Temple and Schur bounds for Cu₃Mn₂ as a 5-site fragment of the triangular lattice

Sites 1, 4 are Mn²⁺ (s = 5/2); sites 2, 3, 5 are Cu²⁺ (s = 1/2). H = Σ J Sᵢ·Sⱼ over 6 bonds (model values, cm⁻¹):
J = 30 on 1–2, 1–3
J = 20 on 2–4, 3–4
J = 12 on 3–5
J = 10 on 2–3
Bound E(S), the lowest energy of total spin S, and find the ground state's spin.

Bounds are rounded outwards (lower ones down, upper ones up), and the squared elements w and the terms of Schur's sum are rounded up. Errors and differences come from the printed numbers.

With S(…) summing spins, H is H₀ = 10 S₂·S₃ + 20 S(1,4)·S(2,3) plus V = 10 S₁·S₂ + 10 S₁·S₃ + 12 S₃·S₅. If S(1,4), S(2,3) and S(1,2,3,4) have spins a, b and c, H₀ has Kambe's levels ε = −10 a(a+1) − 5 b(b+1) + 10 c(c+1) − 7.5. Piece by piece,
  10 S₃·S(1,5) ≥ −10×(1/2)×(3 + 1) = −20
  10 S₁·S₂ ≥ −10×(1/2)×(5/2 + 1) = −17.5
  2 S₃·S₅ ≥ −2×(1/2)×(1/2 + 1) = −1.5
Pairs in several pieces get their full J: 10 + 2 = 12 on 3–5. So V ≥ −20 − 17.5 − 1.5 = −39.

By Weyl, a sector's nth level is at least its nth ε − 39; ρ is this bound for n = 2. Its first Kambe state has ⟨H⟩ = η ≥ E, where each bond of V adds J × projection factors × the dot product of the groups it joins. V's squared elements w to other states follow from 6j symbols, and only nonzero ones are listed. Temple gives E ≥ η − Σw/(ρ − η) if η < ρ. The Schur complement gives E ≥ L if L < ρ and Σ w/(ε − 39 − L) ≤ η − L.

S = 9/2, 7 multiplets: (a, b, c) = (5, 1, 4) at ε = −117.5, (4, 1, 4) at −17.5, (5, 1, 5) at −17.5, (4, 0, 4) at −7.5, …
  η = −117.5 + 10×(1/2)×(1/2)×(−6) + 10×(1/2)×(1/2)×(−6) + 12×(−1/10)×2 = −149.9, and ρ = −56.5.
  To (4, 1, 4) at −17.5: w = (10 + 10)²×11/36 < 122.3
  To (5, 1, 5) at −17.5: w = 12²×27/200 = 19.44
  To (5, 0, 5) at −7.5: w = 12²×9/80 = 16.2
  Temple: E ≥ −149.9 − 157.94/93.4 ≥ −151.60.
  Schur: L = −151.55 works, as 122.3/95.05 + 19.44/95.05 + 16.2/105.05 ≤ 1.287 + 0.205 + 0.155 = 1.647 ≤ 1.65.

S = 7/2, 8 multiplets: (a, b, c) = (5, 1, 4) at ε = −117.5, (4, 1, 3) at −97.5, (3, 1, 3) at −17.5, (4, 1, 4) at −17.5, …
  η = −117.5 + 10×(1/2)×(1/2)×(−6) + 10×(1/2)×(1/2)×(−6) + 12×(−1/10)×(−5/2) = −144.5, and ρ = −136.5.
  To (4, 1, 4) at −17.5: w = (10 + 10)²×11/36 < 122.3
  Temple: E ≥ −144.5 − 122.3/8 ≥ −159.79, worse than Weyl's −156.5.
  Schur: L = −145.87 works, as 122.3/89.37 ≤ 1.369 ≤ 1.37.

Diagonalization certifies −151.12861 ≤ E(9/2) ≤ −151.12860. Errors from that upper end, relative to η − E ≈ −149.9 + 151.1286 = 1.2286, with Schur and Ritz keeping the lowest Kambe states exactly:
  Weyl: ≥ −156.5 (437%)
  Temple: ≥ −151.60 (38%)
  1 state: ≥ −151.55 (34%), ≤ −149.9 (100%)
  3 states: ≥ −151.177 (3.9%), ≤ −150.99 (11%)
  5 states: ≥ −151.1323 (0.30%), ≤ −151.117 (0.94%)
  6 states: ≥ −151.12931 (0.058%), ≤ −151.1261 (0.20%)
Second-order perturbation theory, −149.9 − 122.3/100 − 19.44/100 − 16.2/110 ≈ −151.46, is too low by 27% of η − E.

For other spins Weyl gives E(5/2) ≥ −136.5 from (4, 1, 3), E(3/2) ≥ −116.5 from (3, 1, 2), E(1/2) ≥ −96.5 from (2, 1, 1), and no less for the rest. So S = 9/2 is lowest, by between −145.87 + 151.1286 = 5.2586 and −144.5 + 151.12861 = 6.62861 cm⁻¹.